Critical couplings of the tail 1/r⁴ + 4/r⁵ outside a hard core in two dimensions, from Birman–Schwinger traces

In the continuum in two dimensions, H = −∇² − g v(r) (ħ = 1, mass ½), with v(r) = 1/r⁴ + 4/r⁵ outside a hard core at r = 1, where the wavefunction vanishes. Bound states with |m| = 1 appear at couplings g₁ < g₂ < …. Bound the first two from the sums Tₙ = Σⱼ gⱼ⁻ⁿ, then repeat for |m| = 2 and for |m| = 3.

Bounds are rounded outwards (lower ones down, upper ones up). Percentages come from the printed numbers.

At zero energy the decaying radial function is f/r, with f″ − f′/r = −g v f and f(∞) = 1. It fits the core when the Jost function D(g) = f(1) vanishes. In f = Σ(−g)ⁿfₙ, with f₀ = 1, the step from v fₙ to fₙ₊₁ turns r^(−p) into r^(2−p)/((p − 2)p). With D = Σ(−g)ⁿdₙ:

v f₀ = 1/r⁴ + 4/r⁵
f₁ = 1/(8r²) + 4/(15r³)
d₁ = 1/8 + 4/15 = 47/120 ≈ 0.3916667
v f₁ = 1/(8r⁶) + 23/(30r⁷) + 16/(15r⁸)
f₂ = 1/(192r⁴) + 23/(1050r⁵) + 1/(45r⁶)
d₂ = 1/192 + 23/1050 + 1/45 = 4973/100800 ≈ 0.04933532
v f₂ = 1/(192r⁸) + 359/(8400r⁹) + 173/(1575r¹⁰) + 4/(45r¹¹)
f₃ = 1/(9216r⁶) + 359/(529200r⁷) + 173/(126000r⁸) + 4/(4455r⁹)
d₃ = 1/9216 + 359/529200 + 173/126000 + 4/4455 ≈ 0.003057773
d₄ ≈ 0.0001127100, d₅ ≈ 2.754485×10⁻⁶, d₆ ≈ 4.790553×10⁻⁸

Decimals are shown rounded, and later steps use unrounded values. D is the determinant Π(1 − g/gⱼ) of a positive kernel, so T₁ = d₁, T₂ = d₁T₁ − 2d₂, and so on by Newton's identities:

T₂ = 2209/14400 − 4973/50400 = 613/11200 ≈ 0.05473214
T₃ = 28811/1344000 − 233731/12096000 + 17087911/1862784000 = 7008461/620928000 ≈ 0.01128708
T₄ ≈ 0.004420771 − 0.002700228 + 0.001197628 − 0.0004508399 ≈ 0.002467331
T₅ ≈ 0.0005465061, T₆ ≈ 0.0001214575

Positivity means Tₙ^(−1/n) < g₁ < Tₙ₋₁/Tₙ. By Bonferroni's inequalities, the first zero of D cut off at order n is a lower bound for odd n and an upper one for even n. A validated node count gives 4.493969 < g₁ < 4.493970, and brackets give each printed bound's relative error, from the middle of that interval.

n | Tₙ^(−1/n) | Tₙ₋₁/Tₙ | zero at order n
1 | 2.55 (43%) | none | 2.55 (43%)
2 | 4.27 (5.0%) | 7.16 (59%) | none
3 | 4.457 (0.82%) | 4.85 (7.9%) | 4.19 (6.8%)
4 | 4.4868 (0.16%) | 4.575 (1.8%) | 4.546 (1.2%)
5 | 4.4924 (0.035%) | 4.515 (0.47%) | 4.4901 (0.086%)
6 | 4.49361 (0.0080%) | 4.4996 (0.13%) | 4.49420 (0.0051%)

Four traces also define a 2×2 Ritz problem, (T₁ − gT₂)(T₃ − gT₄) = (T₂ − gT₃)², or g² − 45.60358g + 186.4358 = 0. Its roots G₁ ≈ 4.5402 and G₂ ≈ 41.063 give g₁ ≤ 4.541, 1.7 times closer than T₃/T₄, and g₂ ≤ 41.1. Taking G₂⁻⁴ ≈ 3.52×10⁻⁷ out of T₄ raises that trace's bound from 4.48686 to g₁ ≥ 4.48702, which removes 2.3% of its error. Taking G₁⁻² ≈ 0.048512 out of T₂ gives g₂ ≥ 12.6, which is 22% below the node count's g₂ ≈ 16.128.

For |m| = 2, the divisor is (p − 2)(p + 2):
v f₀ = 1/r⁴ + 4/r⁵
f₁ = 1/(12r²) + 4/(21r³)
d₁ = 1/12 + 4/21 = 23/84 ≈ 0.2738095
v f₁ = 1/(12r⁶) + 11/(21r⁷) + 16/(21r⁸)
f₂ = 1/(384r⁴) + 11/(945r⁵) + 4/(315r⁶)
d₂ = 1/384 + 11/945 + 4/315 = 3259/120960 ≈ 0.02694279
v f₂ = 1/(384r⁸) + 667/(30240r⁹) + 8/(135r¹⁰) + 16/(315r¹¹)
f₃ = 1/(23040r⁶) + 667/(2328480r⁷) + 1/(1620r⁸) + 16/(36855r⁹)
d₃ = 1/23040 + 667/2328480 + 1/1620 + 16/36855 ≈ 0.001381273
d₄ ≈ 0.00004361785
T₂ = 529/7056 − 3259/60480 = 8927/423360 ≈ 0.02108607
T₃ = 205321/35562240 − 74957/10160640 + 2006951/484323840 = 430597/169513344 ≈ 0.002540195
T₄ ≈ 0.0006955297 − 0.0005681177 + 0.0003782058 − 0.0001744714 ≈ 0.0003311464
Then g² − 70.01757g + 473.4227 = 0, so 7.413 ≤ g₁ ≤ 7.59 and, from T₂, 16.4 ≤ g₂ ≤ 62.5.

For |m| = 3, the divisor is (p − 2)(p + 4):
v f₀ = 1/r⁴ + 4/r⁵
f₁ = 1/(16r²) + 4/(27r³)
d₁ = 1/16 + 4/27 = 91/432 ≈ 0.2106481
v f₁ = 1/(16r⁶) + 43/(108r⁷) + 16/(27r⁸)
f₂ = 1/(640r⁴) + 43/(5940r⁵) + 2/(243r⁶)
d₂ = 1/640 + 43/5940 + 2/243 = 29137/1710720 ≈ 0.01703201
v f₂ = 1/(640r⁸) + 641/(47520r⁹) + 497/(13365r¹⁰) + 8/(243r¹¹)
f₃ = 1/(46080r⁶) + 641/(4324320r⁷) + 71/(213840r⁸) + 8/(32805r⁹)
d₃ = 1/46080 + 641/4324320 + 71/213840 + 8/32805 ≈ 0.0007458220
d₄ ≈ 0.00002063794
T₂ = 8281/186624 − 29137/855360 = 105811/10264320 ≈ 0.01030862
T₃ = 9628801/4434186240 − 2651467/739031040 + 5015789/2241727488 ≈ 0.0008211969
T₄ ≈ 0.00017298360 − 0.00017557656 + 0.00015710602 − 0.00008255177 ≈ 0.00007196129
Then g² − 99.21964g + 989.0073 = 0, so 10.858 ≤ g₁ ≤ 11.25 and, from T₂, 20.4 ≤ g₂ ≤ 88.0.

In these two cases node counts give g₁ ≈ 7.4394 and 10.924, and g₂ ≈ 21.906 and 28.215, so g₂/g₁ goes from 3.59 to 2.94 and 2.58. Bargmann's 1/T₁ now falls short of g₁ by 51% and 57%, and T₂^(−1/2) by 7.4% and 9.8%. Since 11.25 < 12.6, the first |m| = 3 level binds before the second |m| = 1 level.